# A lower bound that keeps the on-site repulsion, by freezing one spin at a time: the π electrons of the pentadienyl radical with its C3–C4 bond stretched to 2.00 Å

The pentadienyl radical (C₅H₇, SMILES C=C[CH]C=C, with its heavy atoms numbered from the left), with its C3–C4 bond stretched from 1.40 to 2.00 Å. Bond lengths in Å: C1–C2, C4–C5 1.35; C2–C3 1.40. We keep 5 electrons in 5 atom-centred combinations of ROHF/6-31G orbitals of the doublet, and freeze the other 32. They are 1 = p(C1), 2 = p(C2), 3 = p(C3), 4 = p(C4), 5 = p(C5). Only the Coulomb integrals (pp|qq) are kept, and the mean field of the others is included in h.

H = Σ h_pq E_pq + ½ Σ (pq|rs) (E_pq E_rs − δ_qr E_ps), where E_pq = a†_p↑ a_q↑ + a†_p↓ a_q↓. It is defined by these rounded integrals, in units of 10 millihartree, with h_pq = h_qp and (pq|rs) = (qp|rs) = (rs|pq). Any others are zero.
h11 = −112, h22 = −130, h33 = −130, h44 = −123, h55 = −109, h12 = −15, h13 = 2, h23 = −14, h34 = −5, h35 = 1, h45 = −14
(11|11) = 59, (11|22) = 33, (11|33) = 20, (11|44) = 12, (11|55) = 10, (22|22) = 63, (22|33) = 32, (22|44) = 17, (22|55) = 12, (33|33) = 59, (33|44) = 25, (33|55) = 17, (44|44) = 61, (44|55) = 33, (55|55) = 60

Proved bounds are rounded outwards, gaps and percentages come from the printed bounds, and a number after “at most” is rounded up. Means, estimates and other approximate numbers below are rounded one at a time, so a list of them can miss its exact total in the last digit, and one that shows as zero may just be small.

The aim is to bound the lowest energy E of 5 electrons from below, by an argument whose matrices have only one row for each orbital. Write n1 = E_11, T12 = E_12 + E_21 and so on, and |A|² = A†A.

## A trial state

For an upper bound use a Gutzwiller state ψ. Start from the determinant with these molecular orbitals, given as unnormalized combinations of orbitals 1 to 5:
two electrons in each of (50, 43, 42, 1, −3) and (−1, 0, 6, 35, 50)
one up electron in (−43, 1, 50, 1, −8)
Expand it in occupations of the original orbitals, and multiply each term by g_p for every doubly occupied p, with g = (0.45, 0.95, 0.45, 0.85, 0.45).
Summing exactly over its 100 determinants gives, for the occupations and the main hops,
⟨n1⟩ ≈ 1.02, ⟨n2⟩ ≈ 0.97, ⟨n3⟩ ≈ 1.00, ⟨n4⟩ ≈ 0.98, ⟨n5⟩ ≈ 1.03, ⟨T12⟩ ≈ 1.41, ⟨T23⟩ ≈ 1.17, ⟨T34⟩ ≈ 0.21, ⟨T45⟩ ≈ 1.78
The one-electron part of H has the mean −666.61 and the repulsion 229.48, both rounded up, so E ≤ −437.13.

## Dropping the fluctuations

Measure the charges from round values near their means, δn = n − (1, 1, 1, 1, 1), and let W = ½ Σ (pp|qq) δn_p δn_q, summed over all p and q. Then
H − W = −362 − 7.5 n1 − 4.5 n2 − 6.5 n3 − 5.5 n4 − 7 n5 − 15 T12 + 2 T13 − 14 T23 − 5 T34 + T35 − 14 T45
Call the matrix of this one-electron operator F. Its eigenvalues, rounded down and checked exactly, are −25.75, −20.35, −9.2, 7.91 and 16.37. The Coulomb matrix (pp|qq) is positive definite, so dropping W and filling the lowest levels gives Onsager's bound, E ≥ −362 − 2·25.75 − 2·20.35 − 9.2 = −463.4.

That is about 26.27 below the upper bound, and ⟨W⟩ in ψ accounts for 19.45 of it, because hopping keeps the charges fluctuating:
⟨δn1²⟩ ≈ 0.24, ⟨δn2²⟩ ≈ 0.35, ⟨δn3²⟩ ≈ 0.19, ⟨δn4²⟩ ≈ 0.28, ⟨δn5²⟩ ≈ 0.28

## How much on-site repulsion can be kept

The next argument can handle on-site terms ½ u_p δn_p², so take as much of them out of W as leaves the rest a sum of squares. Then Σ u_p c_p² can't exceed Σ (pp|qq) c_p c_q for any charges c that add up to zero. The tightest limits from moving one charge between two orbitals, along with the tightest for each orbital, are
u1 + u2 ≤ 56, u2 + u3 ≤ 58, u3 + u4 ≤ 70, u4 + u5 ≤ 55
W is smallest on a pattern of charges near c = (−2, 3, −2, 1, 0), which gives the limit 4 u1 + 9 u2 + 4 u3 + u4 ≤ 434.
Each unit of u_p gains about ½ ⟨δn_p²⟩, and the estimates here use unrounded values. Equal values can go up to about 23.8, for an estimated gain of 16.0. By this estimate, it is better to spend where the fluctuation is largest for its coefficient in these limits. Within the limits from every possible c, we maximize a weighted sum of the √(u_p + ū), where ū is the limit for equal values. We try weighting by the fluctuations, and then by how fast each u_p raises the next argument's bound, and keep the u with the higher bound. Tuning numerically gives
u = (27, 22, 23, 23, 30), with an estimated gain of 16.7.
With these values, the rest of W is smallest on a pattern of charges near c = (1, 0, −1, 3, −3), which gives the limit u1 + u3 + 9 u4 + 9 u5 ≤ 537.
The δn add up to zero, so eliminate δn5 from W′ = W − ½ Σ u_p δn_p² and complete the square in each of the others in turn. The weights are about 21, 3.5, 1.7 and 0.19, all positive, so W′ ≥ 0, and dropping it leaves a Hubbard model.

## Freezing one spin at a time

Let z_p = n_p − 1 and s_pσ = 2 a†_pσ a_pσ − 1, which is ±1. Then ½ u_p z_p² = Δ_p (1 + s_p↑ s_p↓), with Δ = u/4. Following Langer and Mattis, give half of this interaction to each spin. The up electrons then move in a potential ±Δ_p that the down electrons set:
K↑ = Σ M_pq (a†_p↑ a_q↑ − ½ δ_pq), with M_pq = f_pq + δ_pq Δ_p s_p↓,
and likewise for K↓. Off the diagonal, f = F. On it, f_pp = F_pp − u_p z̄_p − μ − v_p, where z̄ = z − δn is roughly the mean of z, and μ is a chemical potential, which is tuned, and usually puts zero between the filled and empty eigenvalues of f, or near a half-filled one. The terms v_p z_p are held back to cancel ones that the squares will produce, so v is adjusted to match those, both before and after the squares are rounded. Take
Δ = (6.75, 5.5, 5.75, 5.75, 7.5)
z̄ = (0, 0, 0, 0, 0)
μ = −8
v = (−0.3, 0.2, −0.4, 0.2, −0.2)
Then f has the diagonal (0.8, 3.3, 1.9, 2.3, 1.2). The constant gains tr F + Σ Δ + ½ Σ u z̄² + μ Σ z, and becomes −362 − 31 + 31.25 = −361.75. So
H ≥ K↑ + K↓ − 361.75 − 0.3 z1 + 0.2 z2 − 0.4 z3 + 0.2 z4 − 0.2 z5

For two vectors χ and φ, let C = Σ χ_p a_p↑ and B = Σ (Mφ)_p a_p↑. The s_p↓ commute with every a_q↑, so B†B + BB† is just |Mφ|², and the terms with six fermion operators cancel between these two squares:
|wC + B|² + |wC† − B†|² = w² |χ|² + |Mφ|² + w ([C†, B] + [B†, C])
If the χ and φ run over dual bases, the commutators add up to 4K↑. Since s² = 1, |Mφ|² = φ·Qφ + 2 Σ Δ_p φ_p (fφ)_p s_p↓, where Q = f² + Δ². So, dividing by 4w and adding the two spins,
K↑ + K↓ ≥ −Σ (w |χ|² + φ·Qφ/w)/2 − Σ r_p z_p, with r_p = Δ_p Σ φ_p (fφ)_p/w,
where the unlabelled sums run over the basis, and each member has its own w > 0. Call the first sum the cost. The lower triangle of Q, rounded, is
1: 275
2: −90, 462
3: 215, −103, 263
4: −10, 70, −35, 259
5: 2, −14, 73, −54, 255

## Choosing the basis

The simplest choice makes χ = φ each orbital in turn, with w = √Q_pp. The cost is then about 16.6 + 21.5 + 16.2 + 16.1 + 16.0 = 86.4, which would give about −448.2 if the terms in z still cancelled. That wastes the off-diagonal part of Q. Replacing the basis vector φ⁽ᵏ⁾ by φ⁽ᵏ⁾ − x φ⁽ʲ⁾, and χ⁽ʲ⁾ by χ⁽ʲ⁾ + x χ⁽ᵏ⁾, keeps the bases dual. To second order it is best at x = Q_jk/(w_j (w_j + w_k)), where it gains Q_jk²/(2 w_j w_k (w_j + w_k)). These are the pairs with a Q_jk that is not rounded to zero, or the twelve largest if there are more, worked out from the unrounded Q.

| j, k | x | estimated gain |
| --- | --- | --- |
| 1, 2 | −0.14 | 0.29 |
| 1, 3 | 0.40 | 2.63 |
| 1, 4 | −0.02 | 0.01 |
| 1, 5 | 0.00 | 0.00 |
| 2, 3 | −0.13 | 0.40 |
| 2, 4 | 0.09 | 0.19 |
| 2, 5 | −0.02 | 0.01 |
| 3, 4 | −0.07 | 0.07 |
| 3, 5 | 0.14 | 0.32 |
| 4, 5 | −0.10 | 0.18 |

No basis can bring the cost below the trace of √Q, which is about 81.4. That is reached when Σ w χχᵀ = √Q, so take the χ from completing squares in √Q, which to first order gives the x above. We choose the basis before the last adjustment of v, and so with a Q slightly different from the one shown. The dual vectors φ form a triangular matrix. Round it to one decimal, move entries below its diagonal by 0.1 where that lowers the cost, and drop those that gain almost nothing. The χ are then the exact duals of the φ, and are shown rounded. Each w is near √(φ·Qφ/|χ|²), and each cost (w |χ|² + φ·Qφ/w)/2 is rounded up.

| φ | χ | φ·Qφ | w | cost |
| --- | --- | --- | --- | --- |
| (1, 0, 0, 0, 0) | (1, −0.1, 0.51, 0.039, −0.051) | 275.203 | 15 | 18.74 |
| (0.1, 1, 0, 0, 0) | (0, 1, −0.1, 0.11, −0.04) | 447 | 21 | 21.4 |
| (−0.5, 0.1, 1, 0, 0) | (0, 0, 1, −0.1, 0.31) | 109 | 9.9 | 10.99 |
| (−0.1, −0.1, 0.1, 1, 0) | (0, 0, 0, 1, −0.1) | 246.3 | 16 | 15.78 |
| (0.2, 0, −0.3, 0.1, 1) | (0, 0, 0, 0, 1) | 214 | 15 | 14.64 |

They give r ≈ (−0.262, 0.137, −0.458, 0.177, −0.250). Since |z_p| ≤ 1, what is left of Σ (v_p − r_p) z_p is at least −0.24. Hence
E ≥ −361.75 − 18.74 − 21.4 − 10.99 − 15.78 − 14.64 − 0.24 = −443.54
which closes 76% of the gap between Onsager's bound and the upper bound.

## Where the slack is

The lower bound is at most 6.41 below the upper bound. Evaluating each nonnegative part in ψ shows where that slack lies.

| part | slack |
| --- | --- |
| W′, the repulsion that was dropped | 2.71 |
| the squares of the first row | 0.45 |
| the squares of the second row | 0.87 |
| the squares of the third row | 1.56 |
| the squares of the fourth row | 0.34 |
| the squares of the fifth row | 0.20 |
| rounding, and the leftover terms in z | 0.27 |
| rounding of the total and of the rows above | 0.01 |

## Result

So −443.54 ≤ E ≤ −437.13 is proved for this Hamiltonian. The window is 6.41 wide (about 64 millihartree). Diagonalizing in floating point gives E ≈ −437.31, which isn't part of the proof.

# The same method for the π electrons of the pentadienyl cation with its C3–C4 bond stretched to 2.10 Å

The pentadienyl cation (C₅H₇⁺, SMILES C=C[CH+]C=C, with its heavy atoms numbered from the left), with its C3–C4 bond stretched from 1.40 to 2.10 Å. Bond lengths in Å: C1–C2, C4–C5 1.36; C2–C3 1.40. We keep 4 electrons in 5 atom-centred combinations of RHF/6-31G orbitals, and freeze the other 32. They are 1 = p(C1), 2 = p(C2), 3 = p(C3), 4 = p(C4), 5 = p(C5). Only the Coulomb integrals (pp|qq) are kept, and the mean field of the others is included in h.

H = Σ h_pq E_pq + ½ Σ (pq|rs) (E_pq E_rs − δ_qr E_ps), where E_pq = a†_p↑ a_q↑ + a†_p↓ a_q↓. It is defined by these rounded integrals, in millihartree, with h_pq = h_qp and (pq|rs) = (qp|rs) = (rs|pq). Any others are zero.
h11 = −1041, h22 = −1230, h33 = −1173, h44 = −1244, h55 = −1090, h12 = −143, h13 = 10, h14 = 2, h23 = −134, h24 = 4, h25 = 1, h34 = −44, h35 = 3, h45 = −140
(11|11) = 622, (11|22) = 327, (11|33) = 205, (11|44) = 118, (11|55) = 95, (22|22) = 631, (22|33) = 321, (22|44) = 166, (22|55) = 121, (33|33) = 626, (33|44) = 237, (33|55) = 168, (44|44) = 613, (44|55) = 324, (55|55) = 614

The aim is to bound the lowest energy E of 4 electrons from below, by an argument whose matrices have only one row for each orbital.

## A trial state

For an upper bound use a Gutzwiller state ψ. Start from the determinant with these molecular orbitals, given as unnormalized combinations of orbitals 1 to 5:
two electrons in each of (19, 20, 13, 0, −1) and (−1, 0, 3, 17, 20)
Expand it in occupations of the original orbitals, and multiply each term by g_p for every doubly occupied p, with g = (0.45, 0.95, 0.5, 0.85, 0.45).
Summing exactly over its 100 determinants gives, for the occupations and the main hops,
⟨n1⟩ ≈ 0.64, ⟨n2⟩ ≈ 0.99, ⟨n3⟩ ≈ 0.40, ⟨n4⟩ ≈ 1.06, ⟨n5⟩ ≈ 0.90, ⟨T12⟩ ≈ 1.50, ⟨T23⟩ ≈ 1.17, ⟨T45⟩ ≈ 1.76
The one-electron part of H has the mean −5287.59 and the repulsion 1367.51, both rounded up, so E ≤ −3920.0.

## Dropping the fluctuations

Measure the charges from round values near their means, δn = n − (0.6, 1, 0.4, 1.1, 0.9), and let W = ½ Σ (pp|qq) δn_p δn_q, summed over all p and q. Then
H − W = −2377.075 − 354.5 n1 − 298.4 n2 − 379.7 n3 − 253 n4 − 242.8 n5 − 143 T12 + 10 T13 + 2 T14 − 134 T23 + 4 T24 + T25 − 44 T34 + 3 T35 − 140 T45
Its eigenvalues, rounded down and checked exactly, are −528.1, −405.9, −361.3, −135.4 and −97.9. The Coulomb matrix (pp|qq) is positive definite, so dropping W and filling the lowest levels gives Onsager's bound, E ≥ −2377.075 − 2·528.1 − 2·405.9 = −4245.075.

That is about 325.1 below the upper bound, and ⟨W⟩ in ψ accounts for 244.2 of it, because hopping keeps the charges fluctuating:
⟨δn1²⟩ ≈ 0.31, ⟨δn2²⟩ ≈ 0.41, ⟨δn3²⟩ ≈ 0.26, ⟨δn4²⟩ ≈ 0.29, ⟨δn5²⟩ ≈ 0.28

## How much on-site repulsion can be kept

The next argument can handle on-site terms ½ u_p δn_p², so take as much of them out of W as leaves the rest a sum of squares. Then Σ u_p c_p² can't exceed Σ (pp|qq) c_p c_q for any charges c that add up to zero. The tightest limits from moving one charge between two orbitals, along with the tightest for each orbital, are
u1 + u2 ≤ 599, u2 + u3 ≤ 615, u3 + u4 ≤ 765, u4 + u5 ≤ 579
W is smallest on a pattern of charges near c = (−2, 4, −3, 1, 0), which gives the limit 4 u1 + 16 u2 + 9 u3 + u4 ≤ 7789.
Equal values can go up to about 258, for an estimated gain of 201. Tuning numerically gives
u = (316, 232, 272, 244, 324), with an estimated gain of 213.
The δn add up to zero, so eliminate δn5 from W′ = W − ½ Σ u_p δn_p² and complete the square in each of the others in turn. The weights are about 203, 25, 3.1 and 0.49, all positive, so W′ ≥ 0, and dropping it leaves a Hubbard model.

## Freezing one spin at a time

Take
Δ = (79, 58, 68, 61, 81)
z̄ = (−0.4, 0, −0.6, 0.1, −0.1)
μ = −349
v = (32.9, −3.4, 33.5, 3.6, 24.6)
Then f has the diagonal (88, 54, 99, 68, 114). The constant gains tr F + Σ Δ + ½ Σ u z̄² + μ Σ z, and becomes −2377.075 − 1528.4 + 347 + 77.08 + 349 = −3132.395. So
H ≥ K↑ + K↓ − 3132.395 + 32.9 z1 − 3.4 z2 + 33.5 z3 + 3.6 z4 + 24.6 z5

The lower triangle of Q, rounded, is
1: 34538
2: −21638, 44702
3: 20944, −22105, 34426
4: −700, 5958, −8284, 29901
5: −393, −794, 6665, −25608, 39167

## Choosing the basis

The simplest choice makes χ = φ each orbital in turn, with w = √Q_pp. The cost is then about 186 + 211 + 186 + 173 + 198 = 954, which would give about −4086 if the terms in z still cancelled. That wastes the off-diagonal part of Q. These are the pairs with a Q_jk that is not rounded to zero, or the twelve largest if there are more, worked out from the unrounded Q.

| j, k | x | estimated gain |
| --- | --- | --- |
| 1, 2 | −0.29 | 15.0 |
| 1, 3 | 0.30 | 17.1 |
| 1, 4 | −0.01 | 0.0 |
| 1, 5 | −0.01 | 0.0 |
| 2, 3 | −0.26 | 15.7 |
| 2, 4 | 0.07 | 1.3 |
| 2, 5 | −0.01 | 0.0 |
| 3, 4 | −0.12 | 3.0 |
| 3, 5 | 0.09 | 1.6 |
| 4, 5 | −0.40 | 25.8 |

No basis can bring the cost below the trace of √Q, which is about 871. That is reached when Σ w χχᵀ = √Q, so take the χ from completing squares in √Q, which to first order gives the x above.

| φ | χ | φ·Qφ | w | cost |
| --- | --- | --- | --- | --- |
| (1, 0, 0, 0, 0) | (1, −0.3, 0.36, 0.03, −0.01) | 34538 | 168 | 205.4 |
| (0.3, 1, 0, 0, 0) | (0, 1, −0.2, 0.12, 0.02) | 34828 | 182 | 191.7 |
| (−0.3, 0.2, 1, 0, 0) | (0, 0, 1, −0.1, 0.15) | 20511 | 141 | 145.6 |
| (−0.1, −0.1, 0.1, 1, 0) | (0, 0, 0, 1, −0.5) | 27920 | 149 | 186.9 |
| (0, −0.1, −0.1, 0.5, 1) | (0, 0, 0, 0, 1) | 20442 | 143 | 143 |

They give r ≈ (33.31, −3.50, 33.12, 4.04, 24.70). Since |z_p| ≤ 1, what is left of Σ (v_p − r_p) z_p is at least −1.5. Hence
E ≥ −3132.395 − 205.4 − 191.7 − 145.6 − 186.9 − 143 − 1.5 = −4006.495
which closes 73% of the gap between Onsager's bound and the upper bound.

## Where the slack is

The lower bound is at most 86.5 below the upper bound.

| part | slack |
| --- | --- |
| W′, the repulsion that was dropped | 30.9 |
| the squares of the first row | 8.2 |
| the squares of the second row | 5.8 |
| the squares of the third row | 24.3 |
| the squares of the fourth row | 4.2 |
| the squares of the fifth row | 11.4 |
| rounding, and the leftover terms in z | 1.7 |

## Result

So, rounding outwards, −4006.5 ≤ E ≤ −3920.0 is proved for this Hamiltonian. The window is 86.5 millihartree wide. Diagonalizing in floating point gives E ≈ −3921.1, which isn't part of the proof.

# The same method for 6 electrons in 5 orbitals of [CH₂=CH···H···CH₂CH₃]⁻ with H1 1.31 Å from C2 and 1.32 Å from C7

The reacting complex [CH₂=CH···H···CH₂CH₃]⁻, with H1 1.31 Å from C2 and 1.32 Å from C7, in a straight line. Bond lengths in Å: C7–C8 1.52. We keep 6 electrons in 5 atom-centred combinations of RHF/cc-pVDZ orbitals, and freeze the other 28. They are 1 = sp(C7→C8), 2 = sp(C8→C7), 3 = s(H1), 4 = sp(C7→H1), 5 = sp(C2→H1). Only the Coulomb integrals (pp|qq) and the larger exchange integrals (pq|pq) are kept, and the mean field of the others is included in h.

H = Σ h_pq E_pq + ½ Σ (pq|rs) (E_pq E_rs − δ_qr E_ps), where E_pq = a†_p↑ a_q↑ + a†_p↓ a_q↓. It is defined by these rounded integrals, in millihartree, with h_pq = h_qp and (pq|rs) = (qp|rs) = (rs|pq). Any others are zero.
h11 = −2180, h22 = −1788, h33 = −1983, h44 = −2194, h55 = −1745, h12 = −421, h13 = −32, h14 = −48, h15 = 14, h23 = −39, h24 = −54, h25 = −2, h34 = −334, h35 = −345, h45 = 60
(11|11) = 787, (11|22) = 488, (11|33) = 351, (11|44) = 601, (11|55) = 217, (22|22) = 782, (22|33) = 249, (22|44) = 359, (22|55) = 177, (33|33) = 872, (33|44) = 459, (33|55) = 470, (44|44) = 696, (44|55) = 259, (55|55) = 728
(14|14) = 59

The aim is to bound the lowest energy E of 6 electrons from below, by an argument whose matrices have only one row for each orbital.

## A trial state

For an upper bound use a Gutzwiller state ψ. Start from the determinant with these molecular orbitals, given as unnormalized combinations of orbitals 1 to 5:
two electrons in each of (45, 50, 1, 0, 0), (0, 0, 22, 50, −5) and (−1, 0, 21, −5, 50)
Expand it in occupations of the original orbitals, and multiply each term by g_p for every doubly occupied p, with g = (0.85, 0.85, 0.95, 0.75, 0.75).
Summing exactly over its 100 determinants gives, for the occupations and the main hops,
⟨n1⟩ ≈ 0.91, ⟨n2⟩ ≈ 1.09, ⟨n3⟩ ≈ 0.83, ⟨n4⟩ ≈ 1.57, ⟨n5⟩ ≈ 1.60, ⟨T12⟩ ≈ 1.97, ⟨T14⟩ ≈ −0.01, ⟨T24⟩ ≈ −0.02, ⟨T34⟩ ≈ 1.40, ⟨T35⟩ ≈ 1.36, ⟨T45⟩ ≈ −0.81
The one-electron part of H has the mean −13631.8 and the repulsion 5812.4, both rounded up, so E ≤ −7819.4.

## Dropping the fluctuations

Measure the charges from round values near their means, δn = n − (0.9, 1.1, 0.8, 1.6, 1.6), and let W = ½ Σ (pp|qq) δn_p δn_q, summed over all p and q. Each exchange integral contributes ½ (pq|pq)(T_pq² − n_p − n_q) to H. Centre its square in the same way, and let
X = 29.5 T14²
Then
H − W − X = −7822.005 + 231.7 n1 + 177.2 n2 + 354.8 n3 + 259.5 n4 + 236.2 n5 − 421 T12 − 32 T13 − 48 T14 + 14 T15 − 39 T23 − 54 T24 − 2 T25 − 334 T34 − 345 T35 + 60 T45
Its eigenvalues, rounded down and checked exactly, are −263, −113.5, 197.1, 626.4 and 812.1. The Coulomb matrix (pp|qq) is positive definite, so dropping W and X and filling the lowest levels gives Onsager's bound, E ≥ −7822.005 − 2·263 − 2·113.5 + 2·197.1 = −8180.805.

That is about 361.4 below the upper bound, and ⟨W⟩ in ψ accounts for 303.3 of it, because hopping keeps the charges fluctuating:
⟨δn1²⟩ ≈ 0.42, ⟨δn2²⟩ ≈ 0.42, ⟨δn3²⟩ ≈ 0.44, ⟨δn4²⟩ ≈ 0.30, ⟨δn5²⟩ ≈ 0.29

## How much on-site repulsion can be kept

The next argument can handle on-site terms ½ u_p δn_p², so take as much of them out of W as leaves the rest a sum of squares. Then Σ u_p c_p² can't exceed Σ (pp|qq) c_p c_q for any charges c that add up to zero. The tightest limits from moving one charge between two orbitals, along with the tightest for each orbital, are
u1 + u2 ≤ 593, u1 + u4 ≤ 281, u3 + u4 ≤ 650, u3 + u5 ≤ 660
W is smallest on a pattern of charges near c = (−4, 1, −1, 4, 0), which gives the limit 16 u1 + u2 + u3 + 16 u4 ≤ 3756.
Equal values can go up to about 110, for an estimated gain of 103. Tuning numerically gives
u = (64, 440, 256, 76, 328), with an estimated gain of 221.
With these values, the rest of W is smallest on a pattern of charges near c = (3, −2, 1, −2, 0), which gives the limit 9 u1 + 4 u2 + u3 + 4 u4 ≤ 2945.
The δn add up to zero, so eliminate δn5 from W′ = W − ½ Σ u_p δn_p² and complete the square in each of the others in turn. The weights are about 345, 17, 6.5 and 3.4, all positive, so W′ ≥ 0, and dropping it leaves a Hubbard model.

## Freezing one spin at a time

Take
Δ = (16, 110, 64, 19, 82)
z̄ = (−0.1, 0.1, −0.2, 0.6, 0.6)
μ = 358
v = (1.1, −12.8, 9, −10.1, −55.6)
Then f has the diagonal (−121, −212, 39, −134, −263). The constant gains tr F + Σ Δ + ½ Σ u z̄² + μ Σ z, and becomes −7822.005 + 1259.4 + 291 + 80.36 + 358 = −5833.245. So
H ≥ K↑ + K↓ − 5833.245 + 1.1 z1 − 12.8 z2 + 9 z3 − 10.1 z4 − 55.6 z5

The lower triangle of Q, rounded, is
1: 195662
2: 144005, 238726
3: 30245, 38945, 238743
4: 46502, 51798, 14672, 138693
5: 3626, 5271, 56870, 90846, 198718

## Choosing the basis

The simplest choice makes χ = φ each orbital in turn, with w = √Q_pp. The cost is then about 442 + 489 + 489 + 372 + 446 = 2238, which would give about −8071 if the terms in z still cancelled. That wastes the off-diagonal part of Q. These are the pairs with a Q_jk that is not rounded to zero, or the twelve largest if there are more, worked out from the unrounded Q.

| j, k | x | estimated gain |
| --- | --- | --- |
| 1, 2 | 0.35 | 51.5 |
| 1, 3 | 0.07 | 2.3 |
| 1, 4 | 0.13 | 8.1 |
| 1, 5 | 0.01 | 0.0 |
| 2, 3 | 0.08 | 3.3 |
| 2, 4 | 0.12 | 8.6 |
| 2, 5 | 0.01 | 0.1 |
| 3, 4 | 0.03 | 0.7 |
| 3, 5 | 0.12 | 7.9 |
| 4, 5 | 0.30 | 30.4 |

No basis can bring the cost below the trace of √Q, which is about 2116. That is reached when Σ w χχᵀ = √Q, so take the χ from completing squares in √Q, which to first order gives the x above.

| φ | χ | φ·Qφ | w | cost |
| --- | --- | --- | --- | --- |
| (1, 0, 0, 0, 0) | (1, 0.4, 0.04, 0.14, −0.04) | 195662 | 407 | 481.1 |
| (−0.4, 1, 0, 0, 0) | (0, 1, 0.1, 0.1, 0.05) | 154828 | 389 | 397.9 |
| (0, −0.1, 1, 0, 0) | (0, 0, 1, 0, 0.1) | 233341 | 481 | 485.5 |
| (−0.1, −0.1, 0, 1, 0) | (0, 0, 0, 1, 0.4) | 126257 | 330 | 382.7 |
| (0.1, 0, −0.1, −0.4, 1) | (0, 0, 0, 0, 1) | 138776 | 373 | 372.6 |

They give r ≈ (1.4, −12.2, 9.5, −10.0, −55.2). Since |z_p| ≤ 1, what is left of Σ (v_p − r_p) z_p is at least −1.9. Hence
E ≥ −5833.245 − 481.1 − 397.9 − 485.5 − 382.7 − 372.6 − 1.9 = −7954.945
which closes 62% of the gap between Onsager's bound and the upper bound.

## Where the slack is

The lower bound is at most 135.6 below the upper bound.

| part | slack |
| --- | --- |
| W′, the repulsion that was dropped | 82.0 |
| X, the exchange squares | 31.0 |
| the squares of the first row | 4.2 |
| the squares of the second row | 4.1 |
| the squares of the third row | 3.1 |
| the squares of the fourth row | 2.5 |
| the squares of the fifth row | 6.7 |
| rounding, and the leftover terms in z | 1.8 |
| rounding of the total and of the rows above | 0.2 |

## Result

So, rounding outwards, −7955.0 ≤ E ≤ −7819.4 is proved for this Hamiltonian. The window is 135.6 millihartree wide. Diagonalizing in floating point gives E ≈ −7822.1, which isn't part of the proof.